Staging in an intercalation compound, with V₂, V₃, V₄, V₅, W and μ

Each gallery of an infinite layered host is empty or full, n = 0 or 1, and full galleries must be at least 2 apart. The energy is the sum over i of w = V₂nᵢ₋₂nᵢ + V₃nᵢ₋₃nᵢ + V₄nᵢ₋₄nᵢ + V₅nᵢ₋₅nᵢ + Wnᵢ₋₄nᵢ₋₂nᵢ − μnᵢ. Bound the least energy per gallery, E₀, over all sequences, for (V₂, V₃, V₄, V₅, W, μ) = (−3, 4, 3, −1, 2, 1), (2, −1, −1, −2, 1, 3), (3, 3, −1, −2, 1, 3) and (−2, 2, 1, 1, 1, 1).

A sequence is a walk v → v′ on 13 states, the last five symbols, and w(x) is the cost of appending x, with × if that is forbidden. For any function u, u(v′) − u(v) telescopes, so E₀ ≥ min [w + u(v′) − u(v)] over all steps. Any cycle's mean cost is an upper bound, and the best u reaches the minimum mean cycle.

For (−3, 4, 3, −1, 2, 1), no step is cheaper than appending 1 to 10010, so E₀ ≥ −3 − 1 − 1 = −5. Howard's policy iteration chooses one step p from each state, at first the cheapest. It keeps the best cycle, reroutes the states that miss it, and solves u(v) = w − (cycle mean) + u(v′) along p. The next round takes the steps of least w + u(v′). The table gives each round's p, after rerouting, and its u.

v | w(0) | w(1) | p₁ | u₁
00000 | 0 | −1 | 1 | −1/7
00001 | 0 | × | 0 | 0
00010 | 0 | −4 | 1 | −6/7
00100 | 0 | 3 | 0 | 4/7
00101 | 0 | × | 0 | 16/7
01000 | 0 | 2 | 0 | −2/7
01001 | 0 | × | 0 | −1
01010 | 0 | 1 | 0 | 10/7
10000 | 0 | −2 | 1 | −8/7
10001 | 0 | × | 0 | 0
10010 | 0 | −5 | 1 | −13/7
10100 | 0 | 2 | 0 | 4/7
10101 | 0 | × | 0 | 16/7

Round 1: repeating (0100001) gives E₀ ≤ −6/7. Take u = u₁. Then no excess Δ = w + u(v′) − u(v) + 6/7 is negative:

v | u | Δ(0) | Δ(1)
00000 | −1/7 | 6/7 | 0
00001 | 0 | 0 | ×
00010 | −6/7 | 16/7 | 0
00100 | 4/7 | 0 | 16/7
00101 | 16/7 | 0 | ×
01000 | −2/7 | 0 | 22/7
01001 | −1 | 0 | ×
01010 | 10/7 | 0 | 19/7
10000 | −8/7 | 13/7 | 0
10001 | 0 | 0 | ×
10010 | −13/7 | 23/7 | 0
10100 | 4/7 | 0 | 9/7
10101 | 16/7 | 0 | ×

Δ vanishes along 00101 → 01010 → 10100 → 01000 → 10000 → 00001 → 00010 → 00101, which repeats (0000101), with spacings 5 and 2, so E₀ = (V₂ + V₅ − 2μ)/7 = −6/7. No other cycle ties. A cheapest fault, …(0000101) 00101 (0000101)…, pays 9/7 on 10100 → 01001. Now vary μ alone. As E₀ is concave, certificates at the crossings and limits (not shown) prove the whole table.

a ground state | E₀ | range
(0) | 0 | μ ≤ −2
(0000101) | (−4 − 2μ)/7 | −2 ≤ μ ≤ 13/4
(00101) | (−1 − 2μ)/5 | 13/4 ≤ μ ≤ 12
(01) | (2 − μ)/2 | μ ≥ 12

For (2, −1, −1, −2, 1, 3), no step is cheaper than appending 1 to 10100, so E₀ ≥ −1 − 2 − 3 = −6.

v | w(0) | w(1) | p₁ | u₁ | p₂ | u₂ | p₃ | u₃ | p₄ | u₄
00000 | 0 | −3 | 1 | −2 | 1 | 1 | 1 | 7/5 | 1 | 4/5
00001 | 0 | × | 0 | 1/2 | 0 | 8/3 | 0 | 13/5 | 0 | 2
00010 | 0 | −1 | 1 | 0 | 0 | 4/3 | 1 | 4/5 | 0 | 1/5
00100 | 0 | −4 | 1 | −5 | 1 | 0 | 1 | −8/5 | 1 | −8/5
00101 | 0 | × | 0 | 1/2 | 0 | 2/3 | 0 | 0 | 0 | 0
01000 | 0 | −4 | 1 | −3 | 0 | 1/3 | 1 | 2/5 | 1 | −1/5
01001 | 0 | × | 0 | −3/2 | 0 | 8/3 | 0 | 3/5 | 0 | 3/5
01010 | 0 | −1 | 1 | 0 | 0 | −2/3 | 0 | −9/5 | 0 | −9/5
10000 | 0 | −5 | 1 | −4 | 1 | −1 | 1 | −3/5 | 1 | −6/5
10001 | 0 | × | 0 | 1/2 | 0 | 8/3 | 0 | 13/5 | 0 | 2
10010 | 0 | −3 | 1 | −2 | 0 | 4/3 | 1 | −6/5 | 1 | −6/5
10100 | 0 | −6 | 1 | −7 | 1 | −2 | 1 | −18/5 | 1 | −18/5
10101 | 0 | × | 0 | 1/2 | 0 | 2/3 | 0 | 0 | 0 | 0

Gaps are relative to the full range of the energy per gallery, from the minimum to the maximum mean cycle, 9/5.
Round 1: repeating (10) gives E₀ ≤ −1/2. The worst step, 01010 → 10100, gives E₀ ≥ −7, a gap of 361%.
Round 2: repeating (100) gives E₀ ≤ −4/3. The worst step, 10010 → 00101, gives E₀ ≥ −3 + 2/3 − 4/3 = −11/3, a gap of 130%.
Round 3: repeating (00101) gives E₀ ≤ −9/5. The worst step, 00010 → 00100, gives E₀ ≥ −8/5 − 4/5 = −12/5, a gap of 33%.
Round 4: repeating (00101) gives E₀ ≤ −9/5. Take u = u₄. Then no excess Δ = w + u(v′) − u(v) + 9/5 is negative:

v | u | Δ(0) | Δ(1)
00000 | 4/5 | 9/5 | 0
00001 | 2 | 0 | ×
00010 | 1/5 | 0 | 3/5
00100 | −8/5 | 16/5 | 0
00101 | 0 | 0 | ×
01000 | −1/5 | 4/5 | 0
01001 | 3/5 | 0 | ×
01010 | −9/5 | 0 | 13/5
10000 | −6/5 | 19/5 | 0
10001 | 2 | 0 | ×
10010 | −6/5 | 7/5 | 0
10100 | −18/5 | 26/5 | 0
10101 | 0 | 0 | ×

Δ vanishes along 00101 → 01010 → 10100 → 01001 → 10010 → 00101, which repeats (00101), with spacings 3 and 2, so E₀ = (V₂ + V₃ + 2V₅ − 2μ)/5 = −9/5. No other cycle ties. A cheapest fault, …(00101) 00100101 (00101)…, pays 7/5 on 10010 → 00100. Now vary μ alone.

a ground state | E₀ | range
(0) | 0 | μ ≤ −2
(00001) | (−2 − μ)/5 | −2 ≤ μ ≤ −1
(00101) | (−3 − 2μ)/5 | −1 ≤ μ ≤ 16
(01) | (2 − μ)/2 | μ ≥ 16

For (3, 3, −1, −2, 1, 3), no step is cheaper than appending 1 to 10000, so E₀ ≥ −2 − 3 = −5.

v | w(0) | w(1) | p₁ | u₁
00000 | 0 | −3 | 1 | −1
00001 | 0 | × | 0 | 1
00010 | 0 | 0 | 0 | 0
00100 | 0 | 0 | 0 | −1
00101 | 0 | × | 0 | 1
01000 | 0 | −4 | 1 | −2
01001 | 0 | × | 0 | 1
01010 | 0 | 0 | 0 | 0
10000 | 0 | −5 | 1 | −3
10001 | 0 | × | 0 | 1
10010 | 0 | −2 | 1 | 0
10100 | 0 | −2 | 0 | −1
10101 | 0 | × | 0 | 1

Round 1: repeating (0010) gives E₀ ≤ −1. Take u = u₁. Then no excess Δ = w + u(v′) − u(v) + 1 is negative:

v | u | Δ(0) | Δ(1)
00000 | −1 | 1 | 0
00001 | 1 | 0 | ×
00010 | 0 | 0 | 2
00100 | −1 | 0 | 3
00101 | 1 | 0 | ×
01000 | −2 | 0 | 0
01001 | 1 | 0 | ×
01010 | 0 | 0 | 2
10000 | −3 | 3 | 0
10001 | 1 | 0 | ×
10010 | 0 | 0 | 0
10100 | −1 | 0 | 1
10101 | 1 | 0 | ×

Δ vanishes along 10001 → 00010 → 00100 → 01000 → 10001, which repeats (0001), which is stage 4, so E₀ = (V₄ − μ)/4 = −1. Other cycles, such as (00001), have no excess either. In all, 7 steps on 6 states lie on such cycles. The largest eigenvalue of their adjacency matrix is the root 1.1673 of x⁵ − x − 1, whose logarithm, 0.155, is the residual entropy per gallery. Now vary μ alone.

a ground state | E₀ | range
(0) | 0 | μ ≤ −2
(00001) | (−2 − μ)/5 | −2 ≤ μ ≤ 3
(0001) | (−1 − μ)/4 | 3 ≤ μ ≤ 13/3
(00101) | (2 − 2μ)/5 | 13/3 ≤ μ ≤ 11
(01) | (3 − μ)/2 | μ ≥ 11

For (−2, 2, 1, 1, 1, 1), no step is cheaper than appending 1 to 00010, so E₀ ≥ −2 − 1 = −3.

v | w(0) | w(1) | p₁ | u₁
00000 | 0 | −1 | 1 | −2
00001 | 0 | × | 0 | −3/2
00010 | 0 | −3 | 1 | −2
00100 | 0 | 1 | 0 | −1/2
00101 | 0 | × | 0 | 1/2
01000 | 0 | 0 | 0 | −1
01001 | 0 | × | 0 | −1/2
01010 | 0 | −1 | 1 | 0
10000 | 0 | 0 | 0 | −3/2
10001 | 0 | × | 0 | −3/2
10010 | 0 | −2 | 1 | −1
10100 | 0 | 2 | 0 | −1/2
10101 | 0 | × | 0 | 1/2

Round 1: repeating (10) gives E₀ ≤ −1/2. Take u = u₁. Then no excess Δ = w + u(v′) − u(v) + 1/2 is negative:

v | u | Δ(0) | Δ(1)
00000 | −2 | 1/2 | 0
00001 | −3/2 | 0 | ×
00010 | −2 | 2 | 0
00100 | −1/2 | 0 | 3/2
00101 | 1/2 | 0 | ×
01000 | −1 | 0 | 0
01001 | −1/2 | 0 | ×
01010 | 0 | 0 | 0
10000 | −3/2 | 0 | 1/2
10001 | −3/2 | 0 | ×
10010 | −1 | 1 | 0
10100 | −1/2 | 0 | 5/2
10101 | 1/2 | 0 | ×

Δ vanishes along 10101 → 01010 → 10101, which repeats (01), which is stage 2, so E₀ = (V₂ + V₄ + W − μ)/2 = −1/2. Other cycles, such as (000101) and (00000101), have no excess either. In all, 12 steps on 10 states lie on such cycles. The largest eigenvalue of their adjacency matrix is the root 1.2720 of x⁴ − x² − 1, whose logarithm, 0.241, is the residual entropy per gallery. Now vary μ alone.

a ground state | E₀ | range
(0) | 0 | μ ≤ −1
(00000101) | (−1 − μ)/4 | −1 ≤ μ ≤ 1
(01) | −μ/2 | μ ≥ 1